Temple's bound for HeH₄⁵⁺ as a crossed bow tie

Nucleus 1 (charge 2) is at (0,0,0); nuclei 2,3 (charge 1) are at height z = 2.5, 1.25 from the z axis, at azimuths 0° and 180°; nuclei 4,5 (charge 1) are at height z = −2.5, 1.25 from the z axis, at azimuths 90° and 270°. They are held fixed. An electron in ℝ³, at distances r₁, …, r₅ from them, has H = −½Δ − 2/r₁ − 1/r₂ − 1/r₃ − 1/r₄ − 1/r₅ in atomic units. We enclose its ground energy E from a trial function's mean ⟨H⟩ and variance σ².

Bounds are rounded outwards (lower ones down, upper ones up), and gaps come from the printed numbers. Each basis's ⟨H⟩ and Eckart's numerator are rounded up, and ρ and Eckart's denominator down.

The point group D₂d makes the sites within {2–5} equivalent. The distances, which the sums use unrounded, are
site | to 1 | to 2 | to 3 | to 4 | to 5 | others' charge/distance, summed | ⟨H⟩ in its 1s orbital
1 | 0 | 2.80 | 2.80 | 2.80 | 2.80 | 1.43 | −3.43
2 | 2.80 | 0 | 2.5 | 5.30 | 5.30 | 1.49 | −1.97

The ground state has no node, so the group leaves it unchanged, and all trial functions below are invariant too. If ρ is at most the next level of that symmetry, then ⟨(H−E)(H−ρ)⟩ ≥ 0, so E ≥ ⟨H⟩ − σ²/(ρ − ⟨H⟩) once ⟨H⟩ < ρ. Birman–Schwinger with N Sturmian shells on each of the 5 sites and a bounded tail certifies these floors under the first three such levels:
N | lowest | second | third | time
2 | −5.56 | −3.58 | −2.78 | 30 ms
4 | −3.98 | −2.39 | −1.86 | 30 ms
6 | −3.61 | −2.18 | −1.59 | 40 ms
8 | −3.52 | −2.13 | −1.52 | 70 ms
12 | −3.47 | −2.11 | −1.49 | 0.4 s
18 | −3.443 | −2.099 | −1.480 | 4.8 s
So take ρ = −2.1.

As a first trial function u, add up
3e^(−0.4r₁²) + 10e^(−2r₁²) + 7e^(−12r₁²).
With T = −½Δ and V = T − H, normalized u has ⟨T⟩ = 1.85, ⟨V⟩ = 5.25, ‖Tu‖² = 12.53, 2⟨Tu,Vu⟩ = 38.44 and ⟨V²⟩ = 40.94. So ⟨H⟩ is in [−3.41, −3.40] and σ² = ‖Hu‖² − ⟨H⟩² ≈ 12.53 − 38.44 + 40.94 − 11.61, from unrounded integrals, is at most 3.42, which gives E ≥ −3.41 − 3.42/1.3 ≥ −6.05.

Now give each site Gaussians with exponents 0.1×2.5ʲ, j = 0–31 for s, 1–10 for p, 1–6 for d and 2–4 for f, and keep their combinations of that symmetry; the interval integrals take 8.8 s. Temple uses the Ritz vector, and Lehmann's bound is Temple's maximized over the basis, which grows in j or in angular momentum, whichever gives the smaller σ². The split is the percentage of σ² within 0.06 of a site, from 0.06 to 0.6, and beyond 0.6 (uncertified).
basis | size | ⟨H⟩ | σ² ≤ | split | Temple | Lehmann | its gap/(−E)
s, j≤3 | 8 | −3.260 | 4.07 | 40/53/7 | −6.77 | −4.50 | 36%
s, j≤6 | 14 | −3.426 | 2.88 | 88/12/<1 | −5.60 | −4.13 | 21%
s, j≤10 | 22 | −3.431 | 0.574 | 99/<1/1 | −3.87 | −3.71 | 8.1%
s, j≤15 | 32 | −3.4319 | 0.0642 | 93/1/6 | −3.481 | −3.478 | 1.3%
s, j≤20 | 42 | −3.43194 | 0.0107 | 58/4/38 | −3.4400 | −3.4390 | 0.21%
s, j≤25 | 52 | −3.43194 | 0.00528 | 15/8/77 | −3.4360 | −3.4348 | 0.083%
sp, j≤25 | 72 | −3.43269 | 0.00369 | 20/9/71 | −3.4355 | −3.4345 | 0.053%
spd, j≤25 | 96 | −3.433275 | 0.000757 | 82/3/15 | −3.43385 | −3.43381 | 0.016%
spd, j≤31 | 108 | −3.433275 | 0.000185 | 26/11/63 | −3.43342 | −3.43339 | 0.0033%
spdf, j≤31 | 123 | −3.4332853 | 9.98×10⁻⁵ | 41/10/49 | −3.433361 | −3.433354 | 0.0020%
In the last row Temple's bound is 9.98×10⁻⁵/1.33 ≈ 7.5×10⁻⁵ under ⟨H⟩, and beats the Sturmian floor −3.443.

Raising the top exponent from 954 to 93132 divides σ² by 8.9 and lifts Temple's bound by 0.39, while the unrounded ⟨H⟩ moves by 2×10⁻⁵. A missing cusp costs variance in proportion to (charge × ψ)² at the site. The best ψ has |ψ| = 1.6 at {1} and |ψ| = 0.018 at {2–5}, which, counting every site, predicts shares of 100% and <1%; within 0.06 of the sites, the row s, j≤10 has 100% and <1%. In the row s, j≤3, Lehmann's vector cuts Temple's error, measured from −3.4332853, 3.1-fold although only 38% of it is the wanted state; 53% is the last row's second Ritz state, at −2.10.

Leaving out some of the 123 functions moves the two unrounded bounds as follows:
left out | ⟨H⟩ rises by | Lehmann falls by
j>10 | 2.2×10⁻⁵ | 0.12
exponents up to 0.25 | 0.00085 | 0.00058
p | 4.5×10⁻⁵ | 0.00011
d | 0.00048 | 0.00055
f | 1.0×10⁻⁵ | 3.5×10⁻⁵
those on {1} | 0.76 | 0.16
those on {2–5} | 0.00036 | 0.00030

The second level's floor from N = 2, −3.58, is under E itself and can't serve as ρ. With ρ = −2.39 from N = 4, Temple's last gap would be 9.6×10⁻⁵ in place of 7.5×10⁻⁵. Lehmann's method with two levels under ρ = −1.48 gives E ≥ −3.433332. Its floor for the second level of this symmetry, with the second Ritz value, puts that level in [−2.09550, −2.09535], which is [1.33778, 1.33799] above E. By Eckart's inequality, at most (⟨H⟩ − E)/(ρ − E) ≤ 4.7×10⁻⁵/1.33 ≤ 3.6×10⁻⁵ of the last Ritz vector's squared norm lies outside the true state. Altogether −3.433332 ≤ E ≤ −3.4332853.